Delsarte–Yudin bounds for 38 axes on ℝP³ with the flat-topped repulsion exp(−(r/0.6)⁸)

N = 38 undirected axes in ℝ⁴ act as classical particles. Two at an angle θ have the distance r = sin θ. (As unit quaternions they are orientations of a rigid body, and θ is half the rotation angle.) The energy E sums exp(−(r/0.6)⁸) over all 703 pairs, and E₀ is its minimum. Particles may coincide.

Bounds are rounded outwards (lower ones down, upper ones up). Gaps and the slack on the trial come from the printed bounds, and shares of the slack are rounded so that they add up.

Write exp(−(r/0.6)⁸) as f(t), with t = cos²θ. The zonal polynomials of ℝP³ are P₁ = (4t − 1)/3, P₂ = (16t² − 12t + 1)/5, P₃ = (64t³ − 80t² + 24t − 1)/7, P₄ = (256t⁴ − 448t³ + 240t² − 40t + 1)/9, P₅ = (1024t⁵ − 2304t⁴ + 1792t³ − 560t² + 60t − 1)/11, … By the addition theorem, each structure factor S_k = 1 + (1/19) Σ_pairs P_k(t) is a sum of squares. For h = Σ c_k P_k,
E = 722 c₀ − 19 h(1) + Σ_pairs (f − h) + 19 Σ_(k≥1) c_k S_k,
so E₀ ≥ 722 c₀ − 19 h(1) if h ≤ f and c₁, c₂, … ≥ 0. Numerically f = 0.0929 + 0.584 P₁ + 0.694 P₂ + 0.104 P₃ − 0.449 P₄ − 0.325 P₅ + 0.134 P₆ + … The negative P₄ term rules out h = f.

Linear programs find h, and interval arithmetic proves h ≤ f. The dual optimum (uncertified) gives a particle w partners at each contact point t, and its first negative S_k shows the least degree worth trying next. Up to degree 1 nothing beats h = 0 noticeably.
degree | t (w) with w ≥ 0.01 | f(t) | lower bound | next S_k ≤ −0.002 (k ≤ 20) | seconds
2 | 0 (17.7), 0.441 (19.3) | <10⁻¹², 0.003 | 1.1 | S₃ = −2.9 | 0.04
3 | 0.056 (22.3), 0.479 (14.4), 1 (0.39) | <10⁻¹², 0.012, 1 | 10.74 | S₆ = −1.7 | 0.05
6 | 0 (7.7), 0.095 (15), 0.479 (13.9), 1 (0.43) | <10⁻¹², <10⁻¹², 0.012, 1 | 11.45 | – | 0.03

The best of 300 descents puts the particles on 24 sites, to within r = 0.02: 14 sites holding 2 and 10 sites holding 1. Between sites t runs from 4×10⁻⁶ to 0.529. Its S_k start 0.16, 0.089, 0.24, 3.8, 1.8, 0.84. Its verified energy gives 11.45 ≤ E₀ ≤ 16.05. Relative to the upper bound, the gap is 93% at degree 2, 33% at 3 and 29% at 6.

A short certificate is exactly
h = 0.042 + 0.292 P₁ + 0.421 P₂ + 0.218 P₃ + 0.026 P₆,
with h ≤ f proved on 13 subintervals. It has h(1) = 0.999 against f(1) = 1, so E₀ ≥ 11.34. Its slack on the trial is 4.71. From unrounded values, the S_k supply 64.3% of that, including S₁ (19.0%), S₂ (15.1%), S₃ (21.4%) and S₆ (8.8%). The table shares out the rest, assigning the trial's pairs to the nearest local minimum of f − h.
t | P₁, P₂, P₃, P₆ | f | h | pairs | share of slack
0 | −0.333, 0.2, −0.143, 0.077 | <10⁻¹² | −0.0003 | 243 | 2.5%
0.094 | −0.208, 0.003, 0.086, −0.05 | <10⁻¹² | −0.0001 | 166 | 7.5%
0.479 | 0.305, −0.215, −0.118, −0.093 | 0.0124 | 0.0124 | 280 | 25.4%
1 | 1, 1, 1, 1 | 1.0000 | 0.9990 | 14 | 0.3%

The same h gives E₀ ≥ 0.021N² − 0.4995N for every N.
N | lower | trial's sites × occupancy | upper
36 | 9.23 | 12×2 + 12×1 | 13.83
37 | 10.26 | 13×2 + 11×1 | 14.95
38 | 11.34 | 14×2 + 10×1 | 16.05
39 | 12.46 | 15×2 + 9×1 | 17.20
40 | 13.62 | 16×2 + 8×1 | 18.38

Must particles come close? If all pairs have r ≥ r₀, h ≤ f is only needed there, and degree 20 gives E ≥ 13.31 for r₀ = 0.2, E ≥ 15.93 for r₀ = 0.3 and E ≥ 18.50 for r₀ = 0.4. The last exceeds the upper bound, so every ground state has a pair with r < 0.4.